A particle in a polyiamond of 31 triangles

·· ·· ·· ·· ·· ·· ▲A ▼B ··
·· ▲C ▼D ▲E ▼F ▲G ▼H ▲I ··
·· ▼J ▲K ▼L ▲M ▼N ▲O ▼P ··
·· ▲Q ▼R ▲S ▼T ▲U ▼V ▲W ▼X
▲Y ▼Z ▲a ▼b ▲c ▼d ▲e ·· ··

These equilateral triangles of side 1 are joined along their common edges. Bound the lowest eigenvalue λ₁ of the continuum −∇² with hard walls. Then enclose the next levels.

Bounds are rounded outwards (lower ones down, upper ones up), and the tabulated levels μ are rounded down. Gaps and ratios come from the printed bounds.

The area is 31√3/4, so Faber–Krahn gives λ₁ ≥ 1.353. Along the three lattice directions, chord lengths ℓ are at most (5, 4, 4) in M, S, T and b; (4, 4, 4) in E, K, L, R, U, c and d; (5, 4, 3) in G and N. Each chord costs at least π²/ℓ², |∇ψ|² is 2/3 of the three squared derivatives' sum, and no triangle, listed or not, has a smaller Σ1/ℓ² than the first, so λ₁ ≥ (2π²/3)(1/25 + 1/16 + 1/16) ≥ 1.085.

Crouzeix–Raviart functions are linear on each triangle and match only at edge midpoints. Their lowest level μ obeys μu = 16u − 4s, where s sums u over the other edges of an edge's two triangles. By Collatz–Wielandt, the largest s/u for any positive u on the 37 inner edges bounds μ from below:

edge | u | s | s/u ≤
AB | 6 | 20 | 3.334
AH | 20 | 6 + 42 + 23 = 71 | 3.550
CD | 13 | 15 + 32 = 47 | 3.616
CJ | 15 | 13 + 41 = 54 | 3.600
DE | 32 | 13 + 38 + 64 = 115 | 3.594
EF | 38 | 32 + 64 + 41 = 137 | 3.606
EL | 64 | 32 + 38 + 71 + 89 = 230 | 3.594
FG | 41 | 38 + 42 + 68 = 148 | 3.610
GH | 42 | 20 + 41 + 68 + 23 = 152 | 3.620
GN | 68 | 41 + 42 + 90 + 72 = 245 | 3.603
HI | 23 | 20 + 42 + 18 = 80 | 3.479
IP | 18 | 23 + 42 = 65 | 3.612
JK | 41 | 15 + 71 + 62 = 148 | 3.610
KL | 71 | 64 + 41 + 62 + 89 = 256 | 3.606
KR | 62 | 41 + 71 + 42 + 70 = 224 | 3.613
LM | 89 | 64 + 71 + 90 + 97 = 322 | 3.618
MN | 90 | 68 + 89 + 97 + 72 = 326 | 3.623
MT | 97 | 89 + 90 + 87 + 86 = 352 | 3.629
NO | 72 | 68 + 90 + 42 + 61 = 261 | 3.625
OP | 42 | 18 + 72 + 61 = 151 | 3.596
OV | 61 | 72 + 42 + 68 + 39 = 221 | 3.623
QR | 42 | 62 + 20 + 70 = 152 | 3.620
QZ | 20 | 42 + 11 + 18 = 71 | 3.550
RS | 70 | 62 + 42 + 87 + 62 = 253 | 3.615
ST | 87 | 97 + 70 + 62 + 86 = 315 | 3.621
Sb | 62 | 70 + 87 + 32 + 36 = 225 | 3.630
TU | 86 | 97 + 87 + 68 + 59 = 311 | 3.617
UV | 68 | 61 + 86 + 59 + 39 = 245 | 3.603
Ud | 59 | 86 + 68 + 34 + 26 = 214 | 3.628
VW | 39 | 61 + 68 + 11 = 140 | 3.590
WX | 11 | 39 | 3.546
YZ | 11 | 20 + 18 = 38 | 3.455
Za | 18 | 20 + 11 + 32 = 63 | 3.500
ab | 32 | 62 + 18 + 36 = 116 | 3.625
bc | 36 | 62 + 32 + 34 = 128 | 3.556
cd | 34 | 59 + 36 + 26 = 121 | 3.559
de | 26 | 59 + 34 = 93 | 3.577

So μ ≥ 16 − 4×225/62 = 46/31, from Sb. Liu's bound 1/λ₁ ≤ 1/μ + (0.1893h)² allows for what such functions miss on triangles of side h. With h = 1 it gives λ₁ ≥ 1.408. From above, take a continuous piecewise linear ψ with these values on the lattice with h = 1/2, where dots lie on the wall:

                             ·   ·   ·
                           ·   0   ·
         ·   ·   ·   ·   ·   2   ·
       ·   4   6   8   8   7   4   ·
     ·   4   9  13  14  13   9   4   ·
       ·   7  14  18  18  13   7   ·
         ·  11  17  19  16   9   ·   ·   ·
       ·   7  14  17  16  10   4   1   ·
     ·   4   9  12  12   9   ·   ·   ·
   ·   1   4   6   7   6   3   ·
 ·   ·   ·   ·   ·   ·   ·   ·   ·

With Σψ² = 4716 and Σψψ′ = 12561 over neighbouring pairs, λ₁ ≤ 32(14148 − 12561)/(14148 + 12561) ≤ 1.902. On finer meshes, the same two methods give:

h | edges | μ | lower | upper | gap/upper | time
1/2 | 167 | 1.6847 | 1.659 | 1.891 | 12% | 10 ms
1/4 | 706 | 1.736 | 1.729 | 1.811 | 4.5% | 30 ms
1/8 | 2900 | 1.756 | 1.754 | 1.785 | 1.7% | 70 ms
1/16 | 11752 | 1.764 | 1.763 | 1.775 | 0.68% | 1.2 s (also bounding λ₂ to λ₉)

The finest mesh also proves λ₂ ≥ ρ = 3.96. For a normalized trial state u of energy Λ < ρ and a field σ with div σ = −Λu, let η² = ∫|σ − ∇u|². Lehmann–Goerisch gives 1/λ₁ ≤ 1/Λ + ρη²/(Λ²(ρ − Λ)).

degree | triangles | η² | lower | upper Λ | gap/upper | time
2 | 124 | 0.020 | 1.747 | 1.7836 | 2.1% | 30 ms
4 | 124 | 0.00498 | 1.7634 | 1.7724 | 0.51% | 40 ms
2 | 232, graded | 0.0029 | 1.7666 | 1.7719 | 0.30% | 30 ms
4 | 340, graded | 2.4×10⁻⁵ | 1.769264 | 1.769308 | 0.0025% | 90 ms

With λ₆ ≥ 8.73 and five trial states of degree 4, the matrix form of the same bound gives:

level | Liu, h = 1/16 | lower | upper | upper over λ₁'s
2 | 3.961 | 3.96939 | 3.96946 | 2.24
3 | 4.642 | 4.66093 | 4.66126 | 2.63
4 | 6.468 | 6.48907 | 6.48948 | 3.67
5 | 8.358 | 8.3809 | 8.3832 | 4.74